Hydrogen in a spherical cavity with a metal wall: local-energy bounds

In atomic units, H = −½∇² − 1/r + 0.25 − 2/(16 − r²) acts in the 3D continuum region r < 4, with ψ = 0 at r = 4. The last two terms are the potentials of the charge that the nucleus and the electron induce on the grounded wall. Bound E, the second level with ℓ = 2, from both sides. Levels are counted within that sector.

Bounds are rounded outwards (lower ones down, upper ones up). Gaps come from the printed numbers.

Put r = 4x and write the radial function as r² f(x). On 0 < x < 1,
  Hf = [−(x − x³)f″ − (6 − 6x²)f′ − (8 − 4x − 8x² + 8x³)f]/(32x − 32x³).
The boundary condition is f(1) = 0. Any such f with one simple node and a bounded local energy e = Hf/f is the second eigenfunction of H − e, with eigenvalue 0, so E lies between the extremes of e. The node is put at x = 12/19. For e to stay finite, f needs f′(0) = −(4/3)f(0) (the cusp), f″(1) = −4f′(1) and f″(12/19) = −(19/2)f′(12/19).

The simplest choice is f = 549504 − 732672x − 3024000x² + 7563450x³ − 5939989x⁴ + 1583707x⁵ = (1 − x)(12 − 19x)(45792 + 57240x − 176634x² + 83353x³). Then e = (2099808 + 846750x − 2021571x² − 706536x³ + 333412x⁴)/(732672 + 1648512x − 1910304x² − 1492496x³ + 1333648x⁴), which is least at x = 1 and greatest at x = 0, so 1.76 ≤ E ≤ 2.87.

Degree 7 allows:
  f = (1 − x)(12 − 19x)(624 + 780x − 1177x² − 2284x³ + 3287x⁴ − 1083x⁵) = 7488 − 9984x − 26448x² + 23899x³ + 87885x⁴ − 158289x⁵ + 96026x⁶ − 20577x⁷,
  f′ = −9984 − 52896x + 71697x² + 351540x³ − 791445x⁴ + 576156x⁵ − 144039x⁶,
  f″ = −52896 + 143394x + 1054620x² − 3165780x³ + 2880780x⁴ − 864234x⁵,
  (32x − 32x³)·Hf = 480096x − 401928x² − 3970892x³ + 7748830x⁴ − 1153228x⁵ − 7075458x⁶ + 4917044x⁷ + 223744x⁸ − 932824x⁹ + 164616x¹⁰,
  e = (20004 + 54934x − 51957x² − 60530x³ + 38516x⁴ + 13148x⁵ − 4332x⁶)/(9984 + 22464x − 6352x² − 55376x³ + 16048x⁴ + 35264x⁵ − 17328x⁶).
Expand both polynomials in x^j(1 − x)^(6 − j):
j | numerator | denominator | ratio
0 | 20004 | 9984 | 2.004
1 | 174958 | 82368 | 2.124
2 | 522773 | 255728 | 2.044
3 | 681062 | 343536 | 1.983
4 | 394584 | 186208 | 2.119
5 | 95456 | 48048 | 1.987
6 | 9783 | 4704 | 2.080
The denominators are positive, so f has no other zero and e is a weighted mean of the ratios. Rows 3 and 1, rounded outwards, prove 1.982 ≤ E ≤ 2.125. Subdivision sharpens that to 2.003 ≤ E ≤ 2.080, with e least at x = 0.

Degree 9 does better:
  f = (1 − x)(12 − 19x)(2064 + 2580x − 4087x² − 4813x³ + 2005x⁴ + 8795x⁵ − 8106x⁶ + 2052x⁷) = 24768 − 33024x − 89808x² + 117961x³ + 95610x⁴ − 48062x⁵ − 331822x⁶ + 443015x⁷ − 217626x⁸ + 38988x⁹,
  f′ = −33024 − 179616x + 353883x² + 382440x³ − 240310x⁴ − 1990932x⁵ + 3101105x⁶ − 1741008x⁷ + 350892x⁸,
  f″ = −179616 + 707766x + 1147320x² − 961240x³ − 9954660x⁴ + 18606630x⁵ − 12187056x⁶ + 2807136x⁷,
  (32x − 32x³)·Hf = 1620576x − 2244696x² − 6464528x³ + 4486856x⁴ + 27771300x⁵ − 37332840x⁶ − 5287932x⁷ + 33543760x⁸ − 17616816x⁹ − 216688x¹⁰ + 2052912x¹¹ − 311904x¹²,
  e = (33762 + 74216x − 9412x² − 196027x³ + 32864x⁴ + 141872x⁵ − 49100x⁶ − 16212x⁷ + 4104x⁸)/(16512 + 37152x − 12056x² − 71200x³ − 22464x⁴ + 86400x⁵ + 5512x⁶ − 48432x⁷ + 16416x⁸).
Expand both polynomials in x^j(1 − x)^(8 − j):
j | numerator | denominator | ratio
0 | 33762 | 16512 | 2.0447
1 | 344312 | 169248 | 2.0344
2 | 1455436 | 710344 | 2.0489
3 | 3196709 | 1561328 | 2.0474
4 | 3872449 | 1896856 | 2.0415
5 | 2613050 | 1268416 | 2.0601
6 | 976122 | 479616 | 2.0352
7 | 195661 | 95760 | 2.0432
8 | 16067 | 7840 | 2.0494
Rows 1 and 5, rounded outwards, prove 2.0343 ≤ E ≤ 2.0601. Subdivision sharpens that to 2.0413 ≤ E ≤ 2.0494, with e least near x = 0.08.

The next level in the sector is Δ ≈ 2.08 higher. Polynomials that share a numerical solution's node, near x = 0.6316, are fitted to flatten e about its energy. Checked exactly, they give:
degree | lower | upper | gap/Δ | seconds
7 | 2.024 | 2.069 | 0.022 | 0.01
9 | 2.04519 | 2.04610 | 4.4e-4 | 0.02
11 | 2.045618 | 2.045638 | 9.6e-6 | 0.02
13 | 2.04562749 | 2.04562798 | 2.4e-7 | 0.03

At E ≈ 2.046 the eigenfunction's series begins 1 − 1.33x − 3.63x² + 4.62x³ + 5.06x⁴ − 6.39x⁵, and f/24768 begins 1 − 1.33x − 3.63x² + 4.76x³ + 3.86x⁴ − 1.94x⁵. The printed f of degree 9 has ⟨r⟩ ≈ 2.274, against 2.274 for the eigenfunction (both uncertified). Its bounds are 0.0039 Δ apart, while its mean energy is only 3.0e-8 Δ below E (from unrounded values). With the node held at 12/19, the fit of degree 13 gives only 2.0446 ≤ E ≤ 2.0463, a gap of 8.2e-4 Δ.

Local-energy bounds on the lowest level at four values of ℓ:
ℓ | lower | upper
0 | −0.3879 | −0.3878
1 | 0.1784 | 0.1785
2 | 0.6166 | 0.6167
3 | 1.1061 | 1.1062
So E lies above the lowest levels of ℓ = 0, 1, 2 and 3.